Raising a lower bound a few Pauli strings at a time: one C–H σ bond and one lone pair of the molecule C₂H₆O₂ (SMILES COCO)

The molecule C₂H₆O₂ (SMILES COCO, with its heavy atoms numbered from the left). Bond lengths in Å: C3–H9 1.10. We keep 4 electrons in 3 localized RHF/6-31G* orbitals, and freeze the other 30. Filled in the mean field: 1 = σ(C3–H9), 2 = p(O4). Empty: 3 = σ*(C3–H9).

Let a_p and b_p remove an up and a down electron from orbital p, and E_pq = a_p†a_q + b_p†b_q. Then H = Σ h_pq E_pq + ½ Σ (pq|rs) (E_pq E_rs − δ_qr E_ps) is defined by these rounded integrals, with h_pq = h_qp and (pq|rs) = (qp|rs) = (rs|pq). Any others are set to zero. That can drop small repulsion integrals, apart from their mean field, which we add to h. With that and the rounding, this H is only a model of the active space. Energies are in millihartree.
h11 = −1979, h22 = −1838, h33 = −1085, h12 = −55, h13 = −95, h23 = 11
(11|11) = 712, (11|22) = 288, (11|33) = 643, (22|22) = 751, (22|33) = 296, (33|33) = 632
(12|12) = 3, (13|13) = 158, (23|23) = 8
(11|12) = −11, (11|13) = 8, (11|23) = 22, (22|12) = 11, (22|13) = 43, (22|23) = −45, (33|12) = −9, (33|23) = 22
(12|13) = 10, (13|23) = −6

Number the spin orbitals so that c_p = a_p and c_(p+3) = b_p. The Jordan–Wigner transformation gives each a qubit, with c_j = Z_1⋯Z_(j−1)(X_j + iY_j)/2, so that its occupation is (1 − Z_j)/2. Then H is the average of this sum and its image under the exchange of up and down, j ↔ j + 3:
−3235.75 + 772.5 Z1 + 884 Z2 − 87 Z3 − 61 Y1Y2 − 61 X1X2 + 16.5 Y2Y3 + 16.5 X2X3 + 142.5 Z1Z2 + 242.5 Z1Z3 + 178 Z1Z4 + 144 Z1Z5 + 321.5 Z1Z6 − 21.5 Y1Y3 − 21.5 X1X3 + 144 Z2Z3 + 187.75 Z2Z5 + 148 Z2Z6 + 158 Z3Z6 − 48 Y1Z2Y3 − 48 X1Z2X3 − 6 Z1Y2Y3 − 6 Z1X2X3 + 5.5 Y1Y2Z4 + 5.5 X1X2Z4 − 11 Z1Y5Y6 − 11 Z1X5X6 + 1.5 Y1Y2Z3 − 5.5 Y1Y2Z5 + 4.5 Y1Y2Z6 + 1.5 X1X2Z3 − 5.5 X1X2Z5 + 4.5 X1X2Z6 + 22.5 Y2Y3Z5 + 22.5 X2X3Z5 − 11 Y2Y3Z6 − 11 X2X3Z6 − 4 Y1Z2Y3Z4 − 4 X1Z2X3Z4 + 0.75 Y1Y2Y4Y5 + 1.5 Y1Y2X4X5 − 21.5 Y1Z2Y3Z5 + 0.75 X1X2X4X5 − 21.5 X1Z2X3Z5 + 2 Y2Y3Y5Y6 + 4 Y2Y3X5X6 + 2 X2X3X5X6 + 5 Y1Z2Y3Y4Y5 + 5 X1Z2X3Y4Y5 + 5 Y1Z2Y3X4X5 − 3 Y1Z2Y3Y5Y6 − 3 Y1Z2Y3X5X6 + 5 X1Z2X3X4X5 − 3 X1Z2X3Y5Y6 − 3 X1Z2X3X5X6 + 39.5 Y1Z2Y3Y4Z5Y6 + 79 Y1Z2Y3X4Z5X6 + 39.5 X1Z2X3X4Z5X6

E₀ is the lowest energy of this finite-basis H for N↑ = 2 up and N↓ = 2 down electrons. ⟨H⟩ is linear in the moments, the expectation values of Pauli strings. As H is real, we can take the state to be real. Then strings with an odd number of Y's have moment zero, and so do those that change N↑ by an odd number. We also average the state over the exchange, so that images have the same moment. Minimizing ⟨H⟩ over all values of the moments that meet a chosen set of necessary conditions is a semidefinite program, and gives a lower bound (the moment or sum-of-squares hierarchy, or bootstrap).

The conditions that we impose are:
- Box bounds: every moment is within ±1.
- The square O†O has ⟨O†O⟩ ≥ 0 for every real combination O of the operators in a chosen basis, so that their moment matrix ⟨A†B⟩ is positive semidefinite. The basis can hold 1 and any string that is quadratic in the fermions: a single Z, or X or Y on each of two qubits with Z's between them, times i if it has one Y. The matrix has two blocks: mixed, for those that change N↑ by one, and same-spin, for the others. A moment enters the program when it first appears in H or in a condition, so a larger basis can bring new unknowns. So we test a candidate on the known part of its matrix, leaving out the operators whose products with it are new moments.
- Sum rules: ⟨(2N↑ − 4)P⟩ = ⟨(2N↓ − 4)P⟩ = 0 for every operator P that the basis can hold, where 2N↑ = 3 − Z1 − Z2 − Z3 and 2N↓ = 3 − Z4 − Z5 − Z6.

This H is small enough to diagonalize, so we do that first. To make a trial state, we take the main kets of the exact lowest state, and optimize and round their amplitudes. This trial state, which we don't normalize, gives an upper bound. Its kets give the qubits in order, with Z = 1 on 0 and Z = −1 on 1.
ψ = 100|110110⟩ − 9|011011⟩ − |011101⟩ − |101011⟩
Its energy is U ≈ −5039.414, and its correlation energy, counted from its first ket, is 14.4. By the gap we mean U minus the lower bound, and by a gain or loss a rise or fall of the lower bound. We also use E₀ to judge our progress and decide when to stop.

We start with these operators in the basis:
Block same-spin: all but iY4X5, Y4Y5, iY4Z5X6, Y4Z5Y6, X4X5, iX4Y5, X4Z5X6, iX4Z5Y6, iY5X6, Y5Y6, X5X6 and iX5Y6
The bound is then −5226.0.

At each step we look for single operators or small groups that would rule out the current minimizer, and shortlist them, mainly by cheap estimates that use ψ. We try each candidate by solving again, and keep the one that raises the bound most per operator. Those that we show or work through are picked afterwards: the winner, and a sample that favours large gains and violations. Choices are made before rounding, and ties or very near ties are broken arbitrarily. Gains, losses and computed bounds follow from the rounded gaps, so a very small gain or loss shows as zero. Moments, matrix entries, weights and other diagnostics are each rounded from unrounded values, so they can disagree in the last digits, or show as zero when small. Numbers are computed in floating point unless they are called proved. Proved bounds are rounded outwards, and the windows between them come from the printed numbers, as do percentages. By the minimizer we mean the optimal moments, taken near their analytic centre if they aren't unique.

The dual solution is a certificate: it writes ⟨H⟩ as the bound plus nonnegative terms, such as weighted squares. A term's slack is its value in ψ, so the slacks add up to the gap and show where the bound, or ψ, falls short. In a tight certificate, an operator's square can therefore have a large weight only if the operator nearly annihilates ψ. A certificate's split into squares isn't unique, so squares that we quote in different places can come from different splits. In tables, O combines the new operators, and perhaps some already in the basis, so that its square has a negative average at the minimizer.

Step 1. The gap is 186.6. We try 22 candidates, and show 8.
Terms with most slack, taking at most one from each block: 79(1 + ⟨Y1Z2Y3X4Z5X6⟩) has 65; 40(1 + ⟨Y1Z2Y3Y4Z5Y6⟩) has 32.
The off-diagonal moments that lower the minimizer's energy most, relative to ψ, are ⟨Y1Z2Y3X4Z5X6⟩ = −1 (−0.18 in ψ; coefficient 79 in ⟨H⟩, counting every term with this moment), ⟨Y1Z2Y3Y4Z5Y6⟩ = −1 (−0.18 in ψ; coefficient 39.5 in ⟨H⟩) and ⟨X1Z2X3X4Z5X6⟩ = −1 (−0.18 in ψ; coefficient 39.5 in ⟨H⟩).
add | O | ⟨O†O⟩ | in ψ | gain
Y4Z5Y6 | Y1Y2 + X1X2 + Y4Z5Y6 | −3.0 | 1.0 | 125.7
X4Z5X6 | Y1Y2 + X1X2 + X4Z5X6 | −3.0 | 1.0 | 125.7
Y5Y6 | Y2Y3 + Y5Y6 − 0.6 Y1Z2Y3 + 0.6 iX2Y3 | −1.7 | 1.5 | 12.0
X5X6 | X2X3 + X5X6 − 0.6 X1Z2X3 − 0.6 iY2X3 | −1.7 | 1.5 | 12.0
iY1Z2Z3X4, Y1Z2Z3Y4, X2Z3Z4Z5X6 | Y1Z2Z3Y4 + 0.7 iY1Z2Z3X4 − 0.7 X2Z3Z4Z5X6 | −0.82 | 0.60 | 5.0
iY1Z2Z3X4, Y1Z2Z3Y4, iX2Z3Z4Z5Y6 | iY1Z2Z3X4 + 0.7 Y1Z2Z3Y4 + 0.7 iX2Z3Z4Z5Y6 | −0.82 | 0.60 | 5.0
iY1Z2Z3X4, X3Z4X5, iX3Z4Y5 | iX3Z4Y5 + 0.7 iY1Z2Z3X4 − 0.7 X3Z4X5 | −0.82 | 0.58 | 5.0
Y1Z2Z3Y4, iY3Z4X5, X3Z4X5 | X3Z4X5 − 0.7 Y1Z2Z3Y4 + 0.7 iY3Z4X5 | −0.82 | 0.60 | 5.0
We keep Y4Z5Y6. The new certificate has Y4Z5Y6 in the square of X1Z2X3 − 0.99 iY1Z2X3 + 0.5 Y1Z2Y3 + 0.22 Y4Z5Y6 + …, with weight 179, and its cross terms with Y4Z5Y6 supply all of the coefficient 79 of ⟨Y1Z2Y3X4Z5X6⟩ in ⟨H⟩.

Step 2. The gap is 60.9. We try 22 candidates, and show 8.
Terms with most slack: 40(1 + ⟨X1Z2X3X4Z5X6⟩) has 32.
(a) The minimizer has ⟨Y1Y2Y4Y5⟩ = −1 (0.00 in ψ; coefficient 0.75 in ⟨H⟩), ⟨Y1Y2X4X5⟩ = −1 (0.00 in ψ; coefficient 1.5 in ⟨H⟩) and ⟨Z1Z2⟩ = 0.99. For O = Y1Y2 + X1X2 + Y4Y5,
⟨O†O⟩ = 3 − 2⟨Z1Z2⟩ + 2⟨Y1Y2Y4Y5⟩ + 2⟨Y1Y2X4X5⟩ = 3.00 − 1.98 − 2.00 − 2.00 = −2.98, against 1.0 in ψ.
Adding Y4Y5 would bring in the new moments ⟨Y1Y2Y5Y6⟩ and ⟨Y1Y2X5X6⟩, and constrain ⟨X1Z2X3Y4Y5⟩, ⟨Y1Y2X4X5⟩ and ⟨Y1Y2Y4Y5⟩, whose box-bound terms have slack 5 + 2 + 1 = 8. It gains 7.3.
(b) The minimizer has ⟨X1Z2X3Y4Y5⟩ = −1 (0.00 in ψ; coefficient 5 in ⟨H⟩) and ⟨X1Z2X3X4X5⟩ = −1 (0.00 in ψ; coefficient 5 in ⟨H⟩). For O = Y1Y2 + X1X2 + X4Z5X6,
⟨O†O⟩ = 3 − 2⟨Z1Z2⟩ + 2⟨X1Z2X3Y4Y5⟩ + 2⟨X1Z2X3X4X5⟩ = 3.00 − 1.98 − 2.00 − 2.00 = −2.98, against 1.0 in ψ.
Adding X4Z5X6 would constrain ⟨X1Z2X3X4Z5X6⟩, ⟨X1Z2X3Y4Y5⟩, ⟨X1Z2X3X4X5⟩, ⟨X1Z2X3Y5Y6⟩ and ⟨X1Z2X3X5X6⟩, whose box-bound terms have slack 32 + 5 + 5 + 3 + 3 = 48. It gains 48.7.
Gains from other candidates: Y4Y5, X4X5 and X4Z5X6 → 51.7; Y1Z2Z3Y4, iX1Z2Z3Y4 and X2Z3Z4Z5X6 → 4.3; Y1Z2Z3Y4, iY2Z3Z4Z5X6 and X2Z3Z4Z5X6 → 4.9; iY1Z2Z3Z4Z5X6, Y2Z3Y4 and iX2Z3Y4 → 4.9; X1Z2Z3X4, iY3Z4X5 and Y3Z4Y5 → 4.9; iX1Z2Z3Y4, iY2Z3Z4Z5X6 and iY3Z4Z5X6 → 4.7.
We keep X4Z5X6.

Step 3. The gap is 12.23. We try 22 candidates, and show 8.
Terms with most slack: 4.0(1 + ⟨Y2Y3X5X6⟩) has 4.0; 2.0(1 + ⟨Y2Y3Y5Y6⟩) has 2.0; 2.0(1 + ⟨X2X3X5X6⟩) has 2.0.
Off the diagonal, the energy is lowered most by ⟨Y2Y3X5X6⟩ = −1 (0.00 in ψ; coefficient 4 in ⟨H⟩), ⟨Y2Y3Y5Y6⟩ = −1 (0.00 in ψ; coefficient 2 in ⟨H⟩) and ⟨X2X3X5X6⟩ = −1 (0.00 in ψ; coefficient 2 in ⟨H⟩).
The minimizer has ⟨Y2Y3X5X6⟩ = −1 (0.00 in ψ; coefficient 4 in ⟨H⟩) and ⟨Z3⟩ = 0.98. For O = X3Z4Z5X6 − 0.7 Y2Z3Z4Y5 + 0.7 iX3Z4Z5Y6,
⟨O†O⟩ = 1.98 + 1.4⟨Y2Y3X5X6⟩ − 1.4⟨Z3⟩ = 1.98 − 1.40 − 1.37 = −0.79, against 0.60 in ψ.
Adding Y2Z3Z4Y5, X3Z4Z5X6 and iX3Z4Z5Y6 would constrain ⟨Y2Y3X5X6⟩, whose box-bound term has slack 4.0. They gain 3.21.
Other candidates:
add | O | ⟨O†O⟩ | in ψ | gain
Y4Y5, X4X5 | Y1Y2 + X1X2 + Y4Y5 + X4X5 | −7.9 | 0.07 | 3.02
Y5Y6 | X2X3 − 0.7 iY2X3 + 0.7 Y5Y6 | −0.82 | 0.58 | 6.10
X5X6 | X2X3 − 0.7 iY2X3 + 0.7 X5X6 | −0.82 | 0.58 | 6.10
iY2Z3Z4X5, Y2Z3Z4Y5, X3Z4Z5X6 | Y2Z3Z4Y5 + 0.7 iY2Z3Z4X5 − 0.7 X3Z4Z5X6 | −0.82 | 0.58 | 3.88
Y2Z3Z4Y5, iX2Z3Z4Y5, X3Z4Z5X6 | Y2Z3Z4Y5 + 0.7 iX2Z3Z4Y5 − 0.7 X3Z4Z5X6 | −0.82 | 0.58 | 3.88
iY2Z3Z4Z5X6, Y3Z4Y5, iX3Z4Y5 | iX3Z4Y5 + 0.7 iY2Z3Z4Z5X6 − 0.7 Y3Z4Y5 | −0.79 | 0.60 | 3.21
Y2Z3Z4Z5Y6, iY3Z4X5, X3Z4X5 | X3Z4X5 − 0.7 Y2Z3Z4Z5Y6 + 0.7 iY3Z4X5 | −0.79 | 0.60 | 1.61
We keep Y5Y6.

Step 4. The gap is 6.13. We try 23 candidates, and show 6.
Terms with most slack: 2.0(1 + ⟨X2X3X5X6⟩) has 2.0; 1.5(1 + ⟨Y1Y2X4X5⟩) has 1.5.
Off the diagonal, the energy is lowered most by ⟨X2X3X5X6⟩ = −1 (0.00 in ψ; coefficient 2 in ⟨H⟩), ⟨Y1Y2X4X5⟩ = −1 (0.00 in ψ; coefficient 1.5 in ⟨H⟩) and ⟨Y1Z2Y3X4Z5X6⟩ = −0.193 (−0.179 in ψ; coefficient 79 in ⟨H⟩).
The minimizer has ⟨X2X3X5X6⟩ = −1 (0.00 in ψ; coefficient 2 in ⟨H⟩) and ⟨Z3⟩ = 0.98. For O = iY3Z4Z5X6 + 0.7 iX2Z3Z4Y5 − 0.7 Y3Z4Z5Y6,
⟨O†O⟩ = 1.98 + 1.4⟨X2X3X5X6⟩ − 1.4⟨Z3⟩ = 1.98 − 1.40 − 1.37 = −0.79, against 0.60 in ψ.
Adding iX2Z3Z4Y5, iY3Z4Z5X6 and Y3Z4Z5Y6 would constrain ⟨X2X3X5X6⟩, whose box-bound term has slack 2.0. They gain 1.61.
Other candidates:
add | O | ⟨O†O⟩ | in ψ | gain
Y4Y5 | Y1Y2 + X1X2 + Y4Y5 | −3.0 | 1.0 | 2.22
Y4Y5, X4X5 | Y1Y2 + X1X2 + Y4Y5 + X4X5 | −7.9 | 0.07 | 3.02
X5X6 | X2X3 − 0.7 iY2X3 + 0.7 X5X6 | −0.82 | 0.58 | 1.97
Y2Z3Z4Y5, iX2Z3Z4Y5, iY3Z4Z5X6 | iX2Z3Z4Y5 + 0.7 Y2Z3Z4Y5 + 0.7 iY3Z4Z5X6 | −0.82 | 0.58 | 1.95
iX2Z3Z4Y5, iY3Z4Z5X6, X3Z4Z5X6 | iY3Z4Z5X6 + 0.7 iX2Z3Z4Y5 + 0.7 X3Z4Z5X6 | −0.79 | 0.60 | 1.61
We keep Y4Y5.

Step 5. The gap is 3.91. We try 22 candidates, and show 11.
Terms with most slack: 2.0(1 + ⟨X2X3X5X6⟩) has 2.0; the square of Z1 + 0.74 Z4 + 0.33 Z3 + 1.32 + … with weight 16 has 0.9.
(a) The minimizer has ⟨X1X2X4X5⟩ = −1 (0.00 in ψ; coefficient 0.75 in ⟨H⟩) and ⟨Z1⟩ = −0.98. For O = Y2Z3Y4 − 0.7 X1Z2Z3Z4X5 + 0.7 iY2Z3X4,
⟨O†O⟩ = 1.98 + 1.4⟨X1X2X4X5⟩ + 1.4⟨Z1⟩ = 1.98 − 1.40 − 1.37 = −0.79, against 0.60 in ψ.
Adding X1Z2Z3Z4X5, iY2Z3X4 and Y2Z3Y4 would constrain ⟨X1X2X4X5⟩, whose box-bound term has slack 0.75. They gain 0.61.
(b) The minimizer has ⟨X2X3X5X6⟩ = −1 (0.00 in ψ; coefficient 2 in ⟨H⟩) and ⟨Z2⟩ = −1.00. For O = X2X3 − 0.7 iY2X3 + 0.7 X5X6,
⟨O†O⟩ = 1.98 + 1.4⟨Z2⟩ + 1.4⟨X2X3X5X6⟩ = 1.98 − 1.40 − 1.40 = −0.82, against 0.58 in ψ.
Adding X5X6 would bring in the new moment ⟨X1X2X5X6⟩, and constrain ⟨X2X3X5X6⟩, whose box-bound term has slack 2.00. It gains 1.96.
Gains from other candidates: X4X5 → 0.80; iY1Z2Z3Z4X5, X1Z2Z3Z4X5 and Y2Z3Y4 → 0.61; iX1Z2Z3Y4, iY2Z3Z4X5 and Y2Z3Z4Y5 → 0.73; iX1Z2Z3Y4, iY2Z3Z4X5 and X2Z3Z4X5 → 0.73; X1Z2Z3Z4X5, Y2Z3Y4 and iX2Z3Y4 → 0.73; Y2Z3Z4Y5, iX2Z3Z4Y5 and iY3Z4Z5X6 → 1.95; iY2Z3Z4Z5X6, X2Z3Z4Z5X6 and Y3Z4Y5 → 1.95; X2Z3Z4Z5X6, iX2Z3Z4Z5Y6 and Y3Z4Y5 → 1.61; X2Z3Z4Z5X6, Y3Z4Y5 and iX3Z4Y5 → 1.61.
We keep X5X6.

Step 6. The gap is 1.950. We try 19 candidates, and show 7.
Off the diagonal, the energy is lowered most by ⟨Y1Z2Y3X4Z5X6⟩ = −0.193 (−0.179 in ψ; coefficient 79 in ⟨H⟩), ⟨X1X2X4X5⟩ = −1 (0.00 in ψ; coefficient 0.75 in ⟨H⟩) and ⟨Y1Z2Y3Y4Z5Y6⟩ = −0.193 (−0.179 in ψ; coefficient 39.5 in ⟨H⟩).
The minimizer has ⟨X1X2X4X5⟩ = −1 (0.00 in ψ; coefficient 0.75 in ⟨H⟩) and ⟨Z1⟩ = −0.98. For O = Y2Z3Y4 − 0.7 X1Z2Z3Z4X5 + 0.7 iY2Z3X4,
⟨O†O⟩ = 1.98 + 1.4⟨X1X2X4X5⟩ + 1.4⟨Z1⟩ = 1.98 − 1.40 − 1.37 = −0.79, against 0.60 in ψ.
Adding X1Z2Z3Z4X5, iY2Z3X4 and Y2Z3Y4 gains 0.604.
Other candidates:
add | O | ⟨O†O⟩ | in ψ | gain
X4X5 | X1X2 − 0.7 iX1Y2 + 0.7 X4X5 | −0.82 | 0.58 | 0.809
iY1Z2Z3Z4X5, X1Z2Z3Z4X5, Y2Z3Y4 | X1Z2Z3Z4X5 − 0.7 iY1Z2Z3Z4X5 − 0.7 Y2Z3Y4 | −0.79 | 0.60 | 0.604
iX1Z2Z3Y4, iY2Z3Z4X5, Y2Z3Z4Y5 | iY2Z3Z4X5 + 0.7 iX1Z2Z3Y4 + 0.7 Y2Z3Z4Y5 | −0.82 | 0.58 | 0.728
iX1Z2Z3Y4, iY2Z3Z4X5, X2Z3Z4X5 | iY2Z3Z4X5 + 0.7 iX1Z2Z3Y4 − 0.7 X2Z3Z4X5 | −0.82 | 0.58 | 0.728
X1Z2Z3Z4X5, iX1Z2Z3Z4Y5, Y2Z3Y4 | X1Z2Z3Z4X5 − 0.7 iX1Z2Z3Z4Y5 − 0.7 Y2Z3Y4 | −0.82 | 0.58 | 0.728
X1Z2Z3Z4X5, Y2Z3Y4, iX2Z3Y4 | Y2Z3Y4 − 0.7 X1Z2Z3Z4X5 + 0.7 iX2Z3Y4 | −0.82 | 0.58 | 0.728
We keep X4X5.

Step 7. The gap is 1.141.
Terms with most slack: the square of Z1 + 0.98 Z4 + 0.2 Z3 + 1.56 + … with weight 11 has 0.94.
Off the diagonal, the energy is lowered most by ⟨Y1Z2Y3X4Z5X6⟩ = −0.193 (−0.179 in ψ; coefficient 79 in ⟨H⟩), ⟨Y1Z2Y3Y4Z5Y6⟩ = −0.193 (−0.179 in ψ; coefficient 39.5 in ⟨H⟩), ⟨X1Z2X3X4Z5X6⟩ = −0.193 (−0.179 in ψ; coefficient 39.5 in ⟨H⟩) and ⟨Y2Y3X5X6⟩ = −0.019 (0.000 in ψ; coefficient 4 in ⟨H⟩).
We find no single operator or small group that rules out the minimizer.
A larger group can help where its members can't. So when progress is slow, we may also add many of a block's operators at once, and repeatedly drop those that the certificate needs least. Of the groups along the way that are small enough for one step (never over 14) and keep over 15% of the gain that the pruning starts with, we take the one that gains most per operator. Blocks that lack fewer than four operators are left out. A dash means that the operators added gain too little to be worth pruning, or that pruning left no such group.
block | missing operators | gain from all | group left by pruning | its gain | per operator
same-spin | 6 | 0.000 | – | – | –
mixed | 36 | 1.068 | iY1Z2Z3X4, iY1Z2Z3Z4X5, X1Z2Z3X4, iX1Z2Z3Y4, iX1Z2Z3Z4Y5, iY2Z3Z4X5, X2Z3Z4X5, iX2Z3Z4Y5, iY3Z4Z5X6, iX3Z4Z5Y6 | 1.057 | 0.106
We keep iY1Z2Z3X4, iY1Z2Z3Z4X5, X1Z2Z3X4, iX1Z2Z3Y4, iX1Z2Z3Z4Y5, iY2Z3Z4X5, X2Z3Z4X5, iX2Z3Z4Y5, iY3Z4Z5X6 and iX3Z4Z5Y6.

With 16 operators added, the bound is −5039.498 and the gap is 0.084. We stop here, because little is left to gain in this way.

Gains from completing one block: same-spin → 0.008; mixed → 0.011.
Putting every allowed operator into the basis would leave a gap of 0.073.

A cheaper search takes the candidate with the highest score per operator at each step, without trying the others. Let −v be the lowest eigenvalue that the candidate's block would have at the minimizer, and s the average in ψ of that eigenvector's square. From the same start, each score picks up to 16 operators, and stops sooner if it finds no candidate that fits. These are its picks, and the gap after each:
By the violation v: Y4Z5Y6 → 60.9; X4Z5X6 → 12.23; Y4Y5 and X4X5 → 9.21; Y5Y6 → 3.11; X5X6 → 1.141.
By the relative violation v/(v + s): Y4Z5Y6 → 60.9; X4Z5X6 → 12.23; Y4Y5 → 10.00; X4X5 → 9.21; iY4Z5X6 → 9.06; X5X6 → 3.11; Y5Y6 → 1.141.
By their product v²/(v + s): Y4Z5Y6 → 60.9; X4Z5X6 → 12.23; Y4Y5 and X4X5 → 9.21; Y5Y6 → 3.11; X5X6 → 1.141.
The search above, which also added many operators at once and pruned them, left 0.084 after 16 operators.

The sum-of-squares certificate for the conditions that we chose, rounded to rational numbers and verified in exact arithmetic, proves E₀ ≥ −5039.499. These are some of its main squares:
weight | operator | slack
462 | X2Z3Z4X5 − 0.73 iY2Z3Z4X5 − 0.27 iX2Z3Z4Y5 + 0.06 iX1Z2Z3Z4Y5 + … | 0.044
384 | Y1Z2Y3 + 0.99 iX1Z2Y3 + 0.09 X4Z5X6 + 0.09 Y4Z5Y6 + … | 0.015
90 | Y2Y3 + iX2Y3 − 0.44 Y1Y2 − 0.43 iY1X2 + … | 0.017
48 | X1Z2Z3X4 − 0.6 iY1Z2Z3X4 − 0.42 iX1Z2Z3Y4 − 0.11 iX3Z4Z5Y6 + … | 0.007
10 | Y1Y2 + 0.97 iY1X2 + 0.85 Z4 + 0.63 Z3 + … | 0.001
2.6 | iY3Z4Z5X6 − iX3Z4Z5Y6 − 0.83 iY1Z2Z3X4 + 0.83 iX1Z2Z3Y4 + … | 0.001
To see why X2Z3Z4X5 and iY2Z3Z4X5 go together, note that X2Z3Z4X5|110110⟩ = iY2Z3Z4X5|110110⟩. So this ket of ψ is annihilated by X2Z3Z4X5 − iY2Z3Z4X5. Its square averages to less than 0.001 in ψ, against 1.0 for X2Z3Z4X5 alone.
Note that Y1Z2Y3|110110⟩ = −iX1Z2Y3|110110⟩. So this ket of ψ is annihilated by Y1Z2Y3 + iX1Z2Y3. Its square averages to 0.033 in ψ, against 1.0 for Y1Z2Y3 alone.
Note that Y2Y3|110110⟩ = −iX2Y3|110110⟩. So this ket of ψ is annihilated by Y2Y3 + iX2Y3. Its square averages to less than 0.001 in ψ, against 1.0 for Y2Y3 alone.

With the trial state, we have proved −5039.499 ≤ E₀ ≤ −5039.414, a window of 0.085, or 0.59% of ψ's correlation energy. Our earlier diagonalization gave E₀ ≈ −5039.487, so the lower bound is off by 0.012 and the upper by 0.073.